Temple's bound for H₈⁷⁺ as an evenly spaced chain

Nuclei 1–8, each of charge 1, are fixed on the z axis at 0, 1, 2, 3, 4, 5, 6 and 7. An electron in ℝ³, at distances r₁, …, r₈ from them, has H = −½Δ − 1/r₁ − … − 1/r₈ in atomic units. We enclose its ground energy E from a trial function's mean ⟨H⟩ and variance σ².

Bounds are rounded outwards (lower ones down, upper ones up), and gaps come from the printed numbers. Each basis's ⟨H⟩ and Eckart's numerator are rounded up, and ρ and Eckart's denominator down.

The point group D∞h makes the sites within {1,8}, {2,7}, {3,6} and {4,5} equivalent. The distances, which the sums use unrounded, are
site | to 1 | to 2 | to 3 | to 4 | to 5 | to 6 | to 7 | to 8 | others' charge/distance, summed | ⟨H⟩ in its 1s orbital
1 | 0 | 1 | 2 | 3 | 4 | 5 | 6 | 7 | 2.59 | −2.79
2 | 1 | 0 | 1 | 2 | 3 | 4 | 5 | 6 | 3.45 | −3.38
3 | 2 | 1 | 0 | 1 | 2 | 3 | 4 | 5 | 3.78 | −3.68
4 | 3 | 2 | 1 | 0 | 1 | 2 | 3 | 4 | 3.92 | −3.81

The ground state has no node, so the group leaves it unchanged, and all trial functions below are invariant too. If ρ is at most the next level of that symmetry, then ⟨(H−E)(H−ρ)⟩ ≥ 0, so E ≥ ⟨H⟩ − σ²/(ρ − ⟨H⟩) once ⟨H⟩ < ρ. Birman–Schwinger with N Sturmian shells on each of the 8 sites and a bounded tail certifies these floors under the first three such levels:
N | lowest | second | third | time
2 | −6.34 | −6.08 | −5.65 | 50 ms
4 | −4.73 | −4.18 | −3.41 | 40 ms
6 | −4.44 | −3.74 | −2.84 | 40 ms
8 | −4.38 | −3.60 | −2.63 | 60 ms
12 | −4.36 | −3.54 | −2.53 | 0.2 s
20 | −4.348 | −3.521 | −2.502 | 1.2 s
So take ρ = −3.53.

As a first trial function u, add up
e^(−2.5rᵢ²) for i = 1,8;
3e^(−2.5rᵢ²) for i = 2,7;
e^(−0.3rᵢ²) + 7e^(−2.5rᵢ²) for i = 3,6;
2e^(−0.3rᵢ²) + 10e^(−2.5rᵢ²) for i = 4,5.
With T = −½Δ and V = T − H, normalized u has ⟨T⟩ = 1.053, ⟨V⟩ = 5.304, ‖Tu‖² = 3.82, 2⟨Tu,Vu⟩ = 15.84 and ⟨V²⟩ = 31.40. So ⟨H⟩ is in [−4.252, −4.251] and σ² = ‖Hu‖² − ⟨H⟩² ≈ 3.82 − 15.84 + 31.40 − 18.07, from unrounded integrals, is at most 1.31, which gives E ≥ −4.252 − 1.31/0.721 ≥ −6.07.

Now give each site Gaussians with exponents 0.06×2.5ʲ, j = 0–31 for s, 1–10 for p, 1–6 for d and 2–4 for f, and keep their combinations of that symmetry; the interval integrals take 60 s. Temple uses the Ritz vector, and Lehmann's bound is Temple's maximized over the basis, which grows in j or in angular momentum, whichever gives the smaller σ². The split is the percentage of σ² within 0.08 of a site, from 0.08 to 0.8, and beyond 0.8 (uncertified).
basis | size | ⟨H⟩ | σ² ≤ | split | Temple | Lehmann | its gap/(−E)
s, j≤3 | 16 | −4.276 | 1.19 | 40/52/8 | −5.88 | −5.72 | 33%
s, j≤6 | 28 | −4.344 | 0.497 | 87/13/<1 | −4.96 | −4.91 | 13%
s, j≤10 | 44 | −4.345 | 0.0988 | 90/9/1 | −4.47 | −4.47 | 2.9%
s, j≤15 | 64 | −4.3456 | 0.0190 | 50/47/3 | −4.369 | −4.368 | 0.52%
s, j≤20 | 84 | −4.3456 | 0.0107 | 12/83/5 | −4.359 | −4.358 | 0.29%
sp, j≤20 | 124 | −4.34596 | 0.00464 | 22/72/6 | −4.3517 | −4.3513 | 0.12%
spd, j≤20 | 148 | −4.34613 | 0.000963 | 98/1/1 | −4.3474 | −4.3473 | 0.027%
spd, j≤25 | 168 | −4.346138 | 0.000113 | 85/10/5 | −4.34628 | −4.34628 | 0.0033%
spd, j≤31 | 192 | −4.3461386 | 2.41×10⁻⁵ | 30/45/25 | −4.346169 | −4.346167 | 0.00065%
spdf, j≤31 | 204 | −4.3461386 | 2.40×10⁻⁵ | 30/45/25 | −4.346169 | −4.346167 | 0.00065%
In the last row Temple's bound is 2.40×10⁻⁵/0.816 ≈ 2.9×10⁻⁵ under ⟨H⟩, and beats the Sturmian floor −4.348.

Raising the top exponent from 5.5×10⁶ to 5.3×10⁸ divides σ² by 8.5 and lifts Temple's bound by 0.0011, while the unrounded ⟨H⟩ moves by less than 10⁻⁹. A missing cusp costs variance in proportion to (charge × ψ)² at the site. The best ψ has |ψ| = 0.050 at {1,8}, |ψ| = 0.19 at {2,7}, |ψ| = 0.43 at {3,6} and |ψ| = 0.62 at {4,5}, which, counting every site, predicts shares of <1%, 6%, 30% and 63%; within 0.08 of the sites, the row spd, j≤20 has <1%, 6%, 30% and 64%.

Leaving out some of the 204 functions moves the two unrounded bounds as follows:
left out | ⟨H⟩ rises by | Lehmann falls by
j>10 | 5.9×10⁻⁶ | 0.11
exponents up to 0.15 | 4.4×10⁻⁶ | 3.2×10⁻⁵
p | 5.5×10⁻⁵ | 0.0019
d | 0.00014 | 0.0033
f | <10⁻⁸ | 2.1×10⁻⁷
those on {1,8} | 0.00011 | 0.00036
those on {2,7} | 0.0015 | 0.0018
those on {3,6} | 0.0070 | 0.042
those on {4,5} | 0.023 | 0.038

The second level's floor from N = 2, −6.08, is under E itself and can't serve as ρ. With ρ = −4.18 from N = 4, Temple's last gap would be 0.00014 in place of 2.9×10⁻⁵. Ignoring symmetry, ρ couldn't exceed the first excited level, about −3.956 (uncertified), which would widen the gap at least 2.0-fold. Lehmann's method with two levels under ρ = −2.51 gives E ≥ −4.346151. Its floor for the second level of this symmetry, with the second Ritz value, puts that level in [−3.518385, −3.518349], which is [0.827753, 0.827802] above E. By Eckart's inequality, at most (⟨H⟩ − E)/(ρ − E) ≤ 1.3×10⁻⁵/0.816 ≤ 1.6×10⁻⁵ of the last Ritz vector's squared norm lies outside the true state. Altogether −4.346151 ≤ E ≤ −4.3461386.